How few T2′ squares a good lower bound needs

Example 1: germane, in 6-31G

Germane (GeH₄, SMILES [GeH4]). Its nuclei are fixed at these points, in Å:
Ge 0 0 0
H2 0.856 0.856 −0.856
H3 −0.856 0.856 0.856
H4 −0.856 −0.856 −0.856
H5 0.856 −0.856 0.856
We keep 8 electrons in 21 localized RHF/6-31G orbitals, and freeze 28 core electrons. Filled in Hartree–Fock: 1 = σ(Ge–H2), 2 = σ(Ge–H3), 3 = σ(Ge–H4), 4 = σ(Ge–H5). Empty: 5 = σ*(Ge–H2), 6 = σ*(Ge–H3), 7 = σ*(Ge–H4), 8 = σ*(Ge–H5). Outer (empty, and beyond the valence shells): 9–17 = s, px, py, pz, dxy, dyz, dz², dxz, dx²−y² on Ge; 18 = s on H2; 19 = s on H3; 20 = s on H4; 21 = s on H5.

H is the Hamiltonian in these orbitals, defined by its integrals rounded to doubles, and E₀ is its lowest singlet energy, in this finite basis and not the continuum. Energies are in millihartree, measured from the Hartree–Fock energy, rounded to −2077.30891 hartree. Hartree–Fock means the solution that our iterations reach, which need not be the lowest. Bounds are proved, rounding errors included, and other numbers are only computed. The bounds are rounded outwards, and the windows between them come from the printed numbers, as do percentages. A solve can stop short of its optimum, usually by under 0.1 millihartree, so two solves of the same program can differ slightly.

A lower bound L comes from a semidefinite program that writes H − L as a sum of squares, plus terms that vanish at this electron number and spin. The P, Q and G conditions supply the squares O†O in which O is a sum of terms a_p a_q (P), of terms a†_p a†_q (Q), or of terms a†_p a_q and a constant (G). The T2′ condition supplies (C + u)†(C + u) + (C + v)(C + v)†, whose three-body parts cancel. Here C is a sum of cubic terms a†_p a_q a_r, and u and v are sums of single annihilators. We use the doublet part of T2′, in which C has spin ½ and is a sum of terms E_pq a_r, where E_pq = a†_p↑ a_q↑ + a†_p↓ a_q↓. The dual program minimizes the energy over one- and two-electron density matrices that give the vanishing terms a zero mean and no allowed square a negative one. No real state need have these relaxed density matrices. A square's mean is a quadratic form in its coefficients, so each condition says that this form's matrix has no negative eigenvalue. To write it, we normal-order the terms with respect to Hartree–Fock, and count distinct products of spin-orbital operators as orthonormal.

An upper bound comes from a trial state, for which we try two or more choices of orbitals and starting point, suggested by a rough solve with T2′, and keep the most promising. Apart from the bound, we compute the state's second-order perturbation correction, from a random sample of its terms if there are too many to sum.

A selected-CI trial state of about 1 million determinants in localized orbitals gives E₀ ≤ −83.0, and second-order perturbation theory would lower its energy by less than 0.01. P, Q and G give E₀ ≥ −100.9, so the window between the bounds is 17.9 wide.

With T2′ in full, E₀ ≥ −83.4, a window of 0.4. The certificate isn't unique, since a conserved quantity such as N̂ times an annihilator can be moved between C and u and v. We move all of those out of C, which makes its coefficients traceless. We count a doublet of squares as one, and call the sum of its squared coefficients its weight. The certificate then has 21 orthogonal T2′ squares that weigh over 1 millihartree, and their weights are 6200, 6200, 6200, 6100, 6100, 2200, 2200, 2200, 2200, 1300, 780, 780, 770, 670, 640, 640, 640, 390, 270, 270 and 260. That count can be set by how many squares our solver starts with (one for each orbital and four more), and need not be what the optimum requires.

A solver that stores the squares themselves pays for each one, so we now limit their number, and leave P, Q and G unlimited. The problem is no longer convex, so these bounds are proved but may not be the best at each rank. Each new square starts from a lowest eigenvector of the whole T2′ matrix at the present relaxed density matrices, and then all the squares are optimized again. We try the ranks 1 to 6, 8, 10 and 13, and stop early if we have 98.5% of the gain of T2′ in full. Eigenvalues are in thousandths. We rotate the squares among themselves so that their u and v are concentrated on few orbitals, and show their largest coefficients, in √hartree, for annihilators of spin up and with the doublet's whole weight. We show them up to rank 6, and at the last rank. E(p,q) is E_pq.

Rank 1. The lowest eigenvalues beforehand are −24.9, −21.3, −18.2, −17.4 and −17.0.
Square 1 weighs 4500: v = 0.18 a2 + 0.18 a3 + 0.18 a4 + 0.18 a1 + …, u = 0.12 a8 + …, C = 0.31 E(6,6) a6 + 0.31 E(7,7) a7 + 0.31 E(5,5) a5 + …
This gives E₀ ≥ −91.4, a window of 8.4, and gains 9.5.

Rank 2. The lowest eigenvalues beforehand are −7.1, −6.4, −6.3, −6.3 and −6.0.
Square 1 weighs 5100: u = 0.03 a7 + 0.03 a6 + 0.03 a5 + 0.03 a8 + …, C = 0.41 E(5,5) a1 + 0.41 E(6,6) a2 + 0.41 E(8,8) a4 + …
Square 2 weighs 3400: v = 0.42 a2 + 0.42 a3 + 0.42 a4 + 0.42 a1 + …, u = 0.26 a8 + …, C = −0.12 E(17,4) a17 − 0.12 E(17,2) a17 − 0.12 E(17,3) a17 + …
This gives E₀ ≥ −88.0, a window of 5.0, and gains 3.4.

Rank 3. The lowest eigenvalues beforehand are −3.9, −3.9, −3.9, −3.1 and −3.1.
Square 1 weighs 4400: v = −0.06 a3 − 0.06 a1 + 0.04 a4 + …, u = 0.08 a8 + 0.08 a6 + …, C = 0.40 E(6,6) a2 + 0.40 E(8,8) a4 + 0.29 E(8,4) a8 + …
Square 2 weighs 2800 and is led by σ*(Ge–H4): v = 0.61 a3 + 0.24 a2 + 0.23 a4 + …, u = 0.74 a7 + …, C = −0.21 E(20,20) a3 − 0.12 E(7,7) a3 − 0.11 E(15,3) a15 + …
Square 3 weighs 2800 and is led by σ*(Ge–H2): v = 0.61 a1 + 0.24 a4 + 0.24 a2 + …, u = 0.73 a5 + …, C = −0.19 E(18,18) a1 − 0.12 E(15,1) a15 − 0.12 E(5,5) a1 + …
This gives E₀ ≥ −86.5, a window of 3.5, and gains 1.5.

Rank 4. The lowest eigenvalues beforehand are −2.8, −2.6, −2.2, −2.0 and −1.7.
Square 1 weighs 3700: v = 0.17 a2 + …, u = 0.15 a5 + 0.15 a7 + 0.09 a8 + 0.06 a9 + …, C = 0.36 E(2,2) a6 + 0.23 E(6,6) a2 − 0.15 E(2,2) a2 + …
Square 2 weighs 2800 and is led by σ(Ge–H4): v = 0.86 a3 + …, u = 0.51 a7 + …, C = −0.14 E(20,20) a3 − 0.11 E(7,7) a3 − 0.11 E(17,3) a17 + …
Square 3 weighs 2800 and is led by σ(Ge–H2): v = 0.85 a1 + …, u = 0.51 a5 + …, C = −0.14 E(18,18) a1 − 0.11 E(17,1) a17 − 0.11 E(5,5) a1 + …
Square 4 weighs 2500 and is led by σ(Ge–H5): v = 0.75 a4 + 0.19 a2 + …, u = −0.36 a8 + 0.16 a5 + 0.15 a7 + …, C = 0.18 E(21,4) a21 − 0.14 E(17,4) a17 + 0.14 E(8,4) a21 + …
This gives E₀ ≥ −85.4, a window of 2.4, and gains 1.1.

Rank 5. The lowest eigenvalues beforehand are −2.0, −1.1, −1.0, −1.0 and −0.8.
Square 1 weighs 2800 and is led by σ(Ge–H2): v = 0.98 a1 + …, u = 0.27 a14 + 0.25 a5 + …, C = 0.16 E(18,5) a5 − 0.13 E(17,1) a17 − 0.12 E(16,2) a16 + …
Square 2 weighs 2800 and is led by σ(Ge–H4): v = 0.98 a3 + …, u = −0.28 a16 + 0.26 a7 + …, C = 0.17 E(20,7) a7 − 0.13 E(17,3) a17 − 0.12 E(14,2) a14 + …
Square 3 weighs 2800: u = 0.22 a8 + 0.21 a9 + 0.18 a7 + 0.18 a5 + 0.18 a6 + …, C = 0.16 E(18,18) a1 − 0.16 E(17,3) a17 − 0.16 E(17,1) a17 + …
Square 4 weighs 2700 and is led by σ(Ge–H5): v = 0.95 a4 + …, C = 0.23 E(21,8) a8 + 0.19 E(21,21) a8 + 0.17 E(21,8) a21 + …
Square 5 weighs 2400 and is led by σ(Ge–H3): v = 0.96 a2 + …, C = 0.24 E(19,6) a6 + 0.19 E(19,19) a6 + 0.19 E(19,6) a19 + …
This gives E₀ ≥ −84.4, a window of 1.4, and gains 1.0.

Rank 6. The lowest eigenvalues beforehand are −0.34, −0.31, −0.29, −0.13 and −0.08.
Square 1 weighs 2800 and is led by σ(Ge–H2): v = 0.98 a1 + …, u = 0.27 a14 + 0.26 a5 − 0.21 a13 + 0.20 a16 + …, C = 0.16 E(18,5) a5 − 0.13 E(17,1) a17 − 0.12 E(16,2) a16 + …
Square 2 weighs 2800 and is led by σ(Ge–H4): v = 0.98 a3 + …, u = −0.27 a16 + 0.26 a7 − 0.21 a13 − 0.20 a14 + …, C = 0.17 E(20,7) a7 − 0.13 E(17,3) a17 − 0.12 E(14,2) a14 + …
Square 3 weighs 2700: u = 0.21 a8 + 0.21 a9 + 0.19 a6 + 0.18 a7 + 0.18 a5 + …, C = 0.16 E(18,18) a1 − 0.16 E(17,3) a17 + 0.16 E(20,20) a3 + …
Square 4 weighs 2600 and is led by σ(Ge–H5): v = 0.95 a4 + …, C = 0.23 E(21,8) a8 + 0.19 E(21,21) a8 + 0.17 E(21,8) a21 + …
Square 5 weighs 2400 and is led by σ(Ge–H3): v = 0.96 a2 + …, C = 0.24 E(19,6) a6 + 0.20 E(19,19) a6 + 0.19 E(19,6) a19 + …
Square 6 weighs 540 and is led by outer dxz(Ge): u = 0.48 a16 − 0.47 a14 − 0.11 a8 + 0.10 a6 + …, C = 0.03 E(21,21) a8 + 0.03 E(21,8) a8 + 0.02 E(21,8) a21 + …
This gives E₀ ≥ −84.3, a window of 1.3, and gains 0.1.

Rank 8. The lowest eigenvalues beforehand are −0.35, −0.31, −0.22, −0.15 and −0.09.
This gives E₀ ≥ −84.1, a window of 1.1, and gains 0.2.

Rank 10. The lowest eigenvalues beforehand are −0.24, −0.23, −0.17, −0.08 and −0.08.
This gives E₀ ≥ −83.9, a window of 0.9, and gains 0.2.

Rank 13. The lowest eigenvalues beforehand are −0.22, −0.21, −0.08, −0.08 and −0.07.
Square 1 weighs 5700 and is led by outer dz²(Ge): u = 2.39 a15 + …, C = 0.02 E(6,2) a15 + 0.02 E(8,4) a15 + 0.02 E(5,1) a15 + …
Square 2 weighs 5300 and is led by outer dx²−y²(Ge): u = 2.30 a17 + …, C = 0.02 E(6,2) a17 + 0.02 E(8,4) a17 + 0.02 E(7,3) a17 + …
Square 3 weighs 5300 and is led by outer dxy(Ge): u = 2.28 a13 + …, C = 0.03 E(21,21) a4 − 0.03 E(13,19) a2 + 0.03 E(21,4) a21 + …
Square 4 weighs 5300 and is led by outer dxz(Ge): u = 2.27 a16 + …, C = 0.03 E(18,18) a1 − 0.03 E(21,4) a21 + 0.03 E(19,2) a19 + …
Square 5 weighs 5300 and is led by outer dyz(Ge): u = 2.27 a14 + …, C = −0.03 E(20,20) a3 + 0.03 E(21,4) a21 − 0.03 E(19,2) a19 + …
Square 6 weighs 1500 and is led by σ(Ge–H2): v = 0.90 a1 + …, C = 0.20 E(18,5) a5 + 0.17 E(18,18) a5 + 0.16 E(18,5) a18 + …
Square 7 weighs 1500 and is led by σ(Ge–H4): v = 0.90 a3 + …, C = 0.20 E(20,7) a7 + 0.17 E(20,20) a7 + 0.16 E(20,7) a20 + …
Square 8 weighs 1500 and is led by σ(Ge–H3): v = 0.90 a2 + …, C = 0.18 E(19,6) a6 + 0.17 E(19,19) a6 + 0.16 E(19,6) a19 + …
Square 9 weighs 1400 and is led by σ(Ge–H5): v = 0.89 a4 + …, C = 0.21 E(21,8) a8 + 0.16 E(21,21) a8 + 0.15 E(21,8) a21 + …
Square 10 weighs 1300 and is led by σ*(Ge–H5): u = 0.50 a8 + 0.26 a21 − 0.22 a12 + 0.21 a11 − 0.21 a10 + …, C = −0.19 E(21,8) a8 − 0.15 E(21,21) a8 + 0.13 E(21,21) a4 + …
Square 11 weighs 1100 and is led by σ*(Ge–H3): u = 0.52 a6 + 0.34 a19 − 0.24 a12 − 0.23 a11 + 0.23 a10 + …, C = 0.16 E(19,19) a2 − 0.12 E(19,19) a6 − 0.11 E(19,19) a19 + …
Square 12 weighs 820 and is led by σ*(Ge–H2): u = 0.51 a5 + 0.33 a18 + 0.24 a12 − 0.23 a11 − 0.22 a10 + …, C = 0.11 E(18,18) a1 − 0.08 E(18,18) a18 − 0.06 E(18,18) a5 + …
Square 13 weighs 820 and is led by σ*(Ge–H4): u = 0.51 a7 + 0.33 a20 + 0.24 a12 + 0.23 a10 + 0.22 a11 + …, C = 0.11 E(20,20) a3 − 0.08 E(20,20) a20 − 0.06 E(20,20) a7 + …
This gives E₀ ≥ −83.5, a window of 0.5, and gains 0.4.

Of the 17.5 that T2′ can gain, rank 1 gets 54%, rank 2 gets 74% and rank 5 gets 94%.

Example 2: trioxidane with its O1–O2–O3 angle at 155°, in 6-31G

The definitions and methods carry over from above, with every symbol now referring to this example.

Trioxidane (H₂O₃, SMILES OOO, with its heavy atoms numbered from the left), with its O1–O2–O3 angle set to 155°. Its nuclei are fixed at these points, in Å:
O1 −1.342 0.206 0.086
O2 0 0 −0.215
O3 1.342 −0.206 0.086
H4 −1.738 −0.676 0.176
H5 1.738 0.676 0.176
We keep 20 electrons in 28 localized RHF/6-31G orbitals, and freeze 6 core electrons. Filled in Hartree–Fock: 1 = sp(O1), 2 = p(O1), 3 = σ(O1–O2), 4 = σ(O1–H4), 5 = sp(O2), 6 = p(O2), 7 = σ(O2–O3), 8 = sp(O3), 9 = p(O3), 10 = σ(O3–H5). Empty: 11 = σ*(O1–O2), 12 = σ*(O1–H4), 13 = σ*(O2–O3), 14 = σ*(O3–H5). Outer (empty, and beyond the valence shells): 15–18 = s, px, py, pz on O1; 19–22 = s, px, py, pz on O2; 23–26 = s, px, py, pz on O3; 27 = s on H4; 28 = s on H5.

Energies are in millihartree, measured from the Hartree–Fock energy, rounded to −225.34331 hartree.

A selected-CI trial state of about 1 million determinants in localized orbitals gives E₀ ≤ −402.8, and second-order perturbation theory would lower its energy by 6.5. P, Q and G give E₀ ≥ −516.7, so the window between the bounds is 113.9 wide.

With T2′ in full, E₀ ≥ −414.4, a window of 11.6. The certificate then has 30 orthogonal T2′ squares that weigh over 1 millihartree, and their weights are 3800, 3700, 3600, 3400, 2700, 2600, 2500, 2400, 2400, 2300, 2300, 2200, 2000, 2000, 1600, 1600, 1500, 1300, 1000, 760, 700, 690, 610, 490, 440, 430, 270, 150, 3.4 and 1.4.

Rank 1. The lowest eigenvalues beforehand are −44.3, −40.3, −33.8, −28.4 and −27.7.
Square 1 weighs 4400: v = 0.43 a7 − 0.43 a3 + …, u = −0.42 a13 − 0.42 a11 − 0.14 a20 + …, C = −0.20 E(10,8) a8 + 0.20 E(4,1) a1 − 0.19 E(8,8) a8 + …
This gives E₀ ≥ −492.6, a window of 89.8, and gains 24.1.

Rank 2. The lowest eigenvalues beforehand are −27.6, −22.4, −22.1, −19.9 and −19.8.
Square 1 weighs 4400: v = 0.49 a7 − 0.49 a3 + …, u = −0.43 a11 − 0.43 a13 − 0.18 a20 + …, C = −0.19 E(10,8) a8 + 0.19 E(4,1) a1 − 0.18 E(8,8) a8 + …
Square 2 weighs 3400 and is led by outer pz(O2): v = −0.62 a3 − 0.62 a7 − 0.58 a5 + …, u = 0.82 a22 + 0.59 a19 + …, C = 0.12 E(21,19) a6 + 0.12 E(19,6) a21 − 0.11 E(22,19) a5 + …
This gives E₀ ≥ −477.7, a window of 74.9, and gains 14.9.

Rank 3. The lowest eigenvalues beforehand are −21.4, −20.3, −17.6, −17.5 and −16.6.
Square 1 weighs 9200: v = −0.05 a5 + 0.03 a3 + …, u = 0.05 a11 − 0.03 a13 + 0.02 a5 + …, C = −0.37 E(4,4) a12 − 0.37 E(10,10) a14 − 0.29 E(12,12) a12 + …
Square 2 weighs 3600 and is led by σ(O2–O3): v = 0.73 a7 + …, u = −0.43 a11 − 0.39 a13 − 0.32 a19 − 0.27 a22 + …, C = −0.19 E(20,6) a21 − 0.14 E(20,5) a19 + 0.13 E(20,21) a6 + …
Square 3 weighs 3300 and is led by σ(O1–O2): v = 0.79 a3 + 0.57 a5 + 0.37 a7 + …, u = −0.73 a19 − 0.62 a22 + …, C = −0.11 E(21,19) a6 − 0.11 E(19,6) a21 + 0.09 E(22,19) a5 + …
This gives E₀ ≥ −462.6, a window of 59.8, and gains 15.1.

Rank 4. The lowest eigenvalues beforehand are −15.6, −14.6, −12.7, −12.2 and −10.5.
Square 1 weighs 9300: v = 0.03 a5 + …, u = −0.03 a15 + 0.03 a13 − 0.03 a11 − 0.03 a23 + …, C = 0.38 E(4,4) a12 + 0.38 E(10,10) a14 + 0.29 E(12,12) a12 + …
Square 2 weighs 3300 and is led by σ(O1–O2): v = 0.81 a3 + 0.25 a5 + …, u = 0.32 a13 + 0.30 a11 + …, C = 0.15 E(20,6) a21 − 0.12 E(15,11) a15 − 0.11 E(16,11) a16 + …
Square 3 weighs 3300 and is led by σ(O2–O3): v = 0.81 a7 + 0.25 a5 + …, u = −0.33 a11 − 0.31 a13 − 0.16 a15 + …, C = −0.15 E(20,6) a21 + 0.12 E(23,13) a23 + 0.11 E(24,13) a24 + …
Square 4 weighs 3000 and is led by outer pz(O2): v = −0.74 a5 + 0.23 a2 + 0.23 a9 + …, u = 1.01 a22 + 0.69 a19 + …, C = 0.08 E(5,5) a5 + 0.07 E(21,21) a5 + 0.07 E(22,22) a5 + …
This gives E₀ ≥ −456.7, a window of 53.9, and gains 5.9.

Rank 5. The lowest eigenvalues beforehand are −14.1, −11.8, −10.3, −9.4 and −9.3.
Square 1 weighs 7400: v = 0.10 a5 − 0.07 a3 − 0.04 a1 − 0.04 a8 + …, u = −0.05 a11 + …, C = 0.33 E(12,12) a12 + 0.33 E(14,14) a14 + 0.27 E(28,28) a14 + …
Square 2 weighs 3700 and is led by σ(O3–H5): v = 0.86 a10 + 0.70 a8 + …, u = 0.84 a20 − 0.53 a21 − 0.35 a25 + …, C = −0.09 E(23,9) a26 − 0.07 E(26,23) a9 + 0.07 E(10,10) a28 + …
Square 3 weighs 3600 and is led by σ(O1–H4): v = 0.84 a4 + 0.68 a1 + …, u = −0.57 a20 − 0.49 a22 + 0.38 a17 + …, C = −0.10 E(15,2) a18 − 0.07 E(18,15) a2 + 0.07 E(4,4) a27 + …
Square 4 weighs 3600 and is led by σ(O1–O2): v = 0.87 a3 + 0.62 a5 + 0.33 a7 + …, u = −0.77 a19 − 0.68 a22 + …, C = −0.09 E(21,19) a6 − 0.08 E(19,6) a21 − 0.07 E(3,11) a11 + …
Square 5 weighs 3600 and is led by σ(O2–O3): v = 0.80 a7 + 0.31 a5 + …, u = −0.44 a11 − 0.39 a13 − 0.29 a19 + …, C = −0.14 E(20,6) a21 − 0.10 E(5,5) a11 − 0.10 E(5,5) a13 + …
This gives E₀ ≥ −448.0, a window of 45.2, and gains 8.7.

Rank 6. The lowest eigenvalues beforehand are −12.6, −11.5, −9.3, −9.2 and −8.1.
Square 1 weighs 8100: v = 0.06 a3 − 0.05 a5 − 0.04 a9 + 0.04 a7 + 0.04 a8 + …, C = −0.34 E(12,12) a12 − 0.33 E(14,14) a14 − 0.25 E(27,27) a12 + …
Square 2 weighs 4000 and is led by outer s(O2): v = 0.82 a5 + 0.69 a3 + 0.57 a7 + …, u = 1.35 a19 + …, C = −0.07 E(21,19) a6 − 0.06 E(5,5) a5 − 0.06 E(21,21) a5 + …
Square 3 weighs 3800 and is led by σ(O1–H4): v = 0.87 a4 + 0.72 a1 + …, u = 0.83 a21 − 0.75 a20 + 0.33 a17 + …, C = −0.08 E(15,2) a18 − 0.08 E(18,15) a2 + 0.07 E(27,12) a27 + …
Square 4 weighs 3700 and is led by σ(O3–H5): v = 0.91 a10 + 0.73 a8 + …, u = −0.51 a25 − 0.42 a24 + 0.39 a20 + …, C = −0.09 E(23,9) a26 + 0.08 E(14,10) a25 + 0.08 E(10,10) a28 + …
Square 5 weighs 3000: v = 0.53 a7 − 0.47 a3 + …, u = −0.46 a13 − 0.45 a11 − 0.31 a21 + …, C = −0.16 E(20,6) a21 + 0.12 E(20,21) a6 − 0.10 E(20,6) a20 + …
Square 6 weighs 2800 and is led by outer pz(O2): v = 0.42 a7 + 0.32 a3 + …, u = 1.31 a22 + …, C = 0.12 E(5,5) a5 + 0.09 E(22,22) a5 + 0.07 E(6,6) a5 + …
This gives E₀ ≥ −441.4, a window of 38.6, and gains 6.6.

Rank 8. The lowest eigenvalues beforehand are −11.6, −8.8, −8.0, −7.4 and −6.2.
This gives E₀ ≥ −433.2, a window of 30.4, and gains 8.2.

Rank 10. The lowest eigenvalues beforehand are −6.8, −5.6, −5.3, −4.7 and −4.5.
This gives E₀ ≥ −427.3, a window of 24.5, and gains 5.9.

Rank 13. The lowest eigenvalues beforehand are −4.3, −4.2, −3.6, −3.2 and −2.8.
Square 1 weighs 6700: v = 0.05 a8 − 0.04 a10 + …, u = 0.03 a11 − 0.03 a13 + 0.03 a12 + …, C = −0.35 E(14,14) a14 − 0.32 E(12,12) a12 − 0.31 E(28,28) a14 + …
Square 2 weighs 4500 and is led by outer px(O2): v = −0.86 a4 − 0.47 a1 + 0.35 a7 + …, u = 1.65 a20 + …, C = −0.07 E(27,12) a27 − 0.06 E(27,27) a12 + 0.05 E(12,12) a4 + …
Square 3 weighs 4100 and is led by outer s(O2): v = 0.80 a5 + 0.50 a3 + 0.49 a7 + …, u = 1.60 a19 + …, C = −0.07 E(5,5) a5 + 0.06 E(21,6) a19 − 0.06 E(20,20) a5 + …
Square 4 weighs 3700 and is led by outer s(O3): v = 0.70 a8 + 0.53 a7 + …, u = 1.54 a23 + …, C = −0.08 E(8,8) a8 + 0.07 E(25,28) a10 − 0.06 E(24,24) a8 + …
Square 5 weighs 3400 and is led by outer s(O1): v = 0.69 a1 + 0.41 a3 + …, u = 1.43 a15 + 0.41 a17 + 0.32 a16 + …, C = −0.11 E(1,1) a1 − 0.08 E(16,16) a1 − 0.07 E(18,18) a1 + …
Square 6 weighs 3300 and is led by outer px(O3): v = −0.92 a10 − 0.33 a7 − 0.33 a8 + …, u = 1.28 a24 + 0.26 a28 + …, C = −0.07 E(28,14) a28 + 0.06 E(25,28) a10 + 0.06 E(10,14) a14 + …
Square 7 weighs 2800 and is led by outer px(O1): v = 0.64 a3 + …, u = 1.11 a16 − 0.62 a17 + …, C = −0.10 E(1,1) a11 + 0.10 E(1,1) a1 − 0.09 E(2,2) a11 + …
Square 8 weighs 2800 and is led by outer py(O3): v = −0.45 a8 + 0.44 a7 − 0.42 a10 + …, u = 1.02 a25 + 0.50 a28 + …, C = 0.09 E(8,8) a8 + 0.09 E(24,24) a13 + 0.08 E(8,8) a13 + …
Square 9 weighs 2800 and is led by outer pz(O2): v = 0.38 a3 + 0.34 a7 + …, u = 1.41 a22 + …, C = 0.12 E(5,5) a5 + 0.08 E(22,22) a5 + 0.06 E(6,6) a5 + …
Square 10 weighs 2700 and is led by outer py(O2): v = 0.44 a6 + …, u = 1.42 a21 + …, C = −0.11 E(6,6) a6 − 0.10 E(21,21) a6 − 0.10 E(5,5) a6 + …
Square 11 weighs 2500 and is led by outer pz(O1): v = 0.45 a2 + 0.38 a4 + …, u = 1.30 a18 + …, C = −0.10 E(2,2) a2 − 0.10 E(1,1) a2 − 0.08 E(16,16) a2 + …
Square 12 weighs 2400 and is led by outer pz(O3): v = 0.44 a9 + …, u = 1.34 a26 + …, C = −0.10 E(9,9) a9 − 0.09 E(8,8) a9 − 0.08 E(23,23) a9 + …
Square 13 weighs 1800 and is led by σ*(O2–O3): v = −0.16 a4 + 0.11 a9 + …, u = 0.55 a13 + 0.55 a11 + 0.11 a27 + …, C = 0.10 E(5,5) a7 − 0.09 E(5,5) a3 + 0.09 E(3,3) a11 + …
This gives E₀ ≥ −421.2, a window of 18.4, and gains 6.1.

Of the 102.3 that T2′ can gain, rank 1 gets 24%, rank 6 gets 74% and rank 13 gets 93%.